Two coupled potential curves

(a) A particle on the line with two internal states has H = −d²/dx² + [[V₁, C], [C, V₂]] (ħ²/2m = 1), with V₁ = x², V₂ = 4x² − x and C = x. Enclose its lowest energy E₀.
(b) As in (a), with V₂ = 4x² − x + 1.

Bounds are rounded outwards (lower ones down, upper ones up). Gaps and percentages come from the rounded numbers as printed.

(a) Each channel obeys −d²/dx² ≥ W′ − W² with a W of its own. So with Uᵢ = Vᵢ + Wᵢ′ − Wᵢ², H ≥ E if U₁ > E and (U₁ − E)(U₂ − E) ≥ C² everywhere.

Take W₁ = W₂ = x, and E = 1/2. Then
  U₁ − E = 1/2
  U₂ − E = 3x² − x + 1/2
  (U₁ − E)(U₂ − E) − C² = x²/2 − x/2 + 1/4 = (1/4)(x − 1)² + x²/4
so E₀ ≥ 1/2 = 0.5.

Take W₁ = x and W₂ = x − 1/2, and E = 3/5. Then
  U₁ − E = 2/5
  U₂ − E = 3x² + 3/20
  (U₁ − E)(U₂ − E) − C² = x²/5 + 3/50
so E₀ ≥ 3/5 = 0.6.

Upper bound. Put exp(−a(x − bᵢ)²/2) in channel i, with overlap exp(−a(b₁ − b₂)²/4). For a = 1, b₁ = 0 and b₂ = 1, the channels' energies are 1/2 + 1/2 = 1 and 1/2 + 2 + 3 = 11/2, and their coupling is e^(−1/4)/2. So E₀ ≤ 13/4 − √((9/4)² + e^(−1/2)/4) < 0.97.

So 0.60 ≤ E₀ ≤ 0.97, a gap of 33% of the height above the lower adiabatic curve's minimum (1.13). Numerically (uncertified) E₀ ≈ 0.903. On the same scale the lower bounds 0.50 and 0.60 miss it by 36% and 27%, and the upper by 5.9%.

(b) Take W₁ = W₂ = 5x/6 − 1/30, and E = 18/25. Then
  U₁ − E = 11x²/36 + x/18 + 101/900 = (11/36)(x + 1/11)² + 181/1650
  U₂ − E = 119x²/36 − 17x/18 + 1001/900
  (U₁ − E)(U₂ − E) − C² = 1309x⁴/1296 − 17x³/162 − 41x²/120 − 179x/4050 + 101101/810000 = (1309/1296)(x² − 4x/77 − 1/5)² + (88/6993)(x − 259/100)² + 24121x²/512820
so E₀ ≥ 18/25 = 0.72.

Take W₁ = 5x/6 and W₂ = x − 1/3, and E = 3/4. Then
  U₁ − E = 11x²/36 + 1/12
  U₂ − E = 3x² − x/3 + 41/36
  (U₁ − E)(U₂ − E) − C² = 11x⁴/12 − 11x³/108 − 521x²/1296 − x/36 + 41/432 = (11/12)(x² − x/18 − 1/4)² + (13/243)(x − 207/416)² + 8759/359424
so E₀ ≥ 3/4 = 0.75.

For a = 1, b₁ = 0 and b₂ = 1, the channels' energies are 1/2 + 1/2 = 1 and 1/2 + 2 + 4 = 13/2, and their coupling is e^(−1/4)/2. So E₀ ≤ 15/4 − √((11/4)² + e^(−1/2)/4) < 0.973.

So 0.750 ≤ E₀ ≤ 0.973, a gap of 24% of the height above the lower adiabatic curve's minimum (0.923). Numerically (uncertified) E₀ ≈ 0.9214. On the same scale the lower bounds 0.720 and 0.750 miss it by 22% and 19%, and the upper by 5.6%.